A moment bootstrap for the extended Hubbard model on the trimerized chain at n = 1

Spin-½ electrons move on an infinite one-dimensional lattice with sites A, B and C in each cell. Each cell's bonds, with the far end's cell offset in brackets, are of two types:
  α (in trimers): A–B, B–C, with t = 1, V = 1
  β (between trimers): C–A(1), with t = 0.5, V = 0.5
Each site has two bonds.

  H = Σ_bonds [−t T_ij + V q_i q_j] + Σ_sites (U/2) q_i²,

with T_ij = Σ_σ (c†_iσ c_jσ + h.c.) and q_i = n_i − 1. Here U = 6. There is n = 1 electron per site, and e is the ground-state energy per site. Which families of operators raise the lower bound on e most?

Bounds on e are rounded outwards (lower ones down, upper ones up). Gaps and percentages come from the rounded bounds.

For any operators O_a, the matrix ⟨O_a† O_b⟩ is positive semidefinite. The expectation values (moments) of a ground state averaged over the symmetries of H, particle–hole included, obey this. So the least energy of all symmetric moments that do, and that have the given density, is a lower bound, which a sum of squares certifies. Sites are named by position, so B1 is site B of cell 1. The equations of motion
  [c↑(A1), H] = −0.5 c↑(C0) + 6(n↓(A1) − ½) c↑(A1) − c↑(B1) + 0.5 q(C0) c↑(A1) + q(B1) c↑(A1),
  [c↑(B0), H] = −[c↑(A0) + c↑(C0)] + 6(n↓(B0) − ½) c↑(B0) + [q(A0) + q(C0)] c↑(B0)
suggest which O to try.

Positive density matrices on single bonds, kept throughout, give e ≥ −0.90448. At that optimum the amplitudes g = ⟨c†_i↑ c_j↑⟩ around site A have Σg² = 2 × 0.41923² ≈ 0.352, above Pauli's limit ⟨n↑⟩(1 − ⟨n↑⟩) = 0.500 × 0.500 ≈ 0.250. Operators are taken from windows: those of radius 0 to 8, counted in bonds, around the sites C0 A1 hold 2, 4, 6, 8, …, 16 and 18 sites. Taking as O every c_i and c†_i in the largest window gives −0.81564. That optimum has Σg² = 2 × 0.320² ≈ 0.205. The site is empty, spin up, spin down or doubly occupied with probabilities 0.0579, 0.4421, 0.4421 and 0.0579, for which Cauchy–Schwarz allows 0.4421(√0.0579 + √0.0579)² ≈ 0.102, so no state has these moments. Adding b_iσ = (2n_i,−σ − 1)c_iσ gives −0.49860. With windows of radius 0, 1, 2, 3, 5 and 8 this bound is −0.90448, −0.66814, −0.50241, −0.49919, −0.49863 and −0.49860.

Upper bounds come from trial states. Uncorrelated sites, filled at random so as to minimize just the on-site terms, have energy 0. A Hartree–Fock state in a doubled cell (local spins up to 0.45, hardly any net spin) gives e ≤ −0.28778. Matrix-product states of bond dimension 16, 40 and 100 give e ≤ −0.37522, −0.37560 and −0.37564. A gap is the distance from a lower bound to −0.37564, relative to the energy 0.37564 gained over the uncorrelated sites.

Each round now tries every remaining family and keeps the best. One-site operators fill the window of radius 6, and the others that of radius 5, which has 11 bonds. Here a pair i, j is a bond; a triple i, j, k is any three connected sites; l is two bonds from i; S is the spin. Adjoints and all spin components are included. The 4-site ρ is the density matrix of the sites B0 C0 A1 B1. A ground state also has ⟨[H, O]⟩ = 0, which is tried for number-conserving O of low degree whose equation needs no new moments. Trials above a size limit were skipped. Each entry is the rise of the rounded lower bound, in percent of the distance 0.12296 from −0.49860 to the upper bound, and 0 stands for anything under 0.05.
family | new moments at first | round 1 | round 2 | round 3 | round 4 | round 5 | round 6
{n_i, n_i², S_i, c†_i c_j} | 166 | 39.8 | 13.5 | 4.5 | 0 | 0.1 | 0
{c_i c_i, c_i c_j} | 58 | 0 | 0 | 0 | 0 | 0 | 0
q_i c_j | 105 | 43.6 | 16.7 | 8.0 | kept | kept | kept
S_i c_j | 134 | 62.9 | kept | kept | kept | kept | kept
c†_i c_j c_j | 104 | 8.3 | 0.6 | 0.5 | 1.7 | 0.7 | 0.7
S_i S_j | 52 | 0 | 0 | 0 | 0 | 0 | 0
S_i b_j | 134 | 59.2 | 18.0 | kept | kept | kept | kept
c†_i c_j c_k | 481 | 17.6 | 4.9 | 3.5 | not tried | not tried | not tried
q_i c_l | 103 | 1.7 | 0.3 | 0.1 | 1.0 | 1.0 | 0.4
S_i c_l | 134 | 16.8 | 2.8 | 2.3 | 2.0 | kept | kept
4-site ρ | 264 | 38.8 | 16.3 | 8.0 | 1.2 | 1.2 | kept
⟨[H, O]⟩ = 0 | 0 | no equations | no equations | no equations | 0.1 | 0 | 0.1
Once q_i c_j is in, the gain from c†_i c_j c_j grows from 0.5% to 1.7%. Once q_i c_j is in, the gain from q_i c_l grows from 0.1% to 1.0%. Most of what S_i b_j offered in round 1 is also supplied by S_i c_j.

In the ladder each row adds to those above it. The last columns are some uncertified means at one optimum. Sums and limits use their unrounded values.
added | moments | largest matrix | seconds for this solve alone | lower bound | gap | q_i² on A and C | T_ij on α | T_ij on β | S_i·S_j on α | S_i·S_j on β | Σg² | its Cauchy–Schwarz limit
bonds only | 14 | 4 | <0.1 | −0.90448 | 141% | 0.228 | 1.677 | 1.677 | −0.579 | −0.579 | 0.352 | 0.176
c_i | 29 | 18 | <0.1 | −0.81564 | 117% | 0.116 | 1.280 | 1.280 | −0.663 | −0.663 | 0.205 | 0.102
b_i | 67 | 36 | <0.1 | −0.49860 | 33% | 0.121 | 1.042 | 0.682 | −0.518 | −0.396 | 0.097 | 0.107
S_i c_j | 201 | 58 | <0.1 | −0.42123 | 12% | 0.119 | 0.951 | 0.619 | −0.406 | −0.365 | 0.080 | 0.105
S_i b_j | 428 | 80 | 0.2 | −0.39911 | 6.2% | 0.112 | 0.941 | 0.500 | −0.403 | −0.338 | 0.071 | 0.100
q_i c_j | 629 | 102 | 0.3 | −0.38923 | 3.6% | 0.104 | 0.925 | 0.471 | −0.412 | −0.370 | 0.067 | 0.093
S_i c_l | 974 | 122 | 0.8 | −0.38680 | 3.0% | 0.102 | 0.918 | 0.460 | −0.412 | −0.365 | 0.066 | 0.092
4-site ρ | 1187 | 122 | 2 | −0.38535 | 2.6% | 0.101 | 0.918 | 0.448 | −0.413 | −0.358 | 0.065 | 0.091
c†_i c_j c_j | 1462 | 144 | 2 | −0.38448 | 2.4% | 0.100 | 0.917 | 0.438 | −0.413 | −0.350 | 0.065 | 0.090
A spin with two neighbours has Σ_j S_i·S_j ≥ −1. In the row 'b_i', site A holds a spin with probability 0.878, which allows −0.878, yet the sum is −0.914. The later rows respect this to 0.01 at that site.

From the bound −0.38448 after round 6, leaving out b_i costs 0.02968; c_i costs 0.02365; S_i b_j costs 0.00515; S_i c_j costs 0.00359; q_i c_j costs 0.00145; 4-site ρ costs 0.00143; S_i c_l costs 0.00121; c†_i c_j c_j costs 0.00087.

The gap 0.00884 of the best bound splits among the terms of H by the difference of their uncertified means:
term | coefficient per site | mean in the bound | in the best trial state | part of the gap
q_i² on A and C | 2 | 0.10036 | 0.09631 | −0.00810
q_i² on B | 1 | 0.15316 | 0.15294 | −0.00022
T_ij on α bonds | −2/3 | 0.91700 | 0.91464 | 0.00157
q_i q_j on α bonds | 2/3 | −0.07627 | −0.07537 | 0.00060
T_ij on β bonds | −1/6 | 0.43752 | 0.35300 | 0.01409
q_i q_j on β bonds | 1/6 | −0.01948 | −0.01427 | 0.00087
These approximate parts add up to 0.00881.

Result: −0.38448 ≤ e ≤ −0.37564, a gap of 2.4%. The best mean-field energy found, −0.28778, is too high by 0.08786 to 0.09670.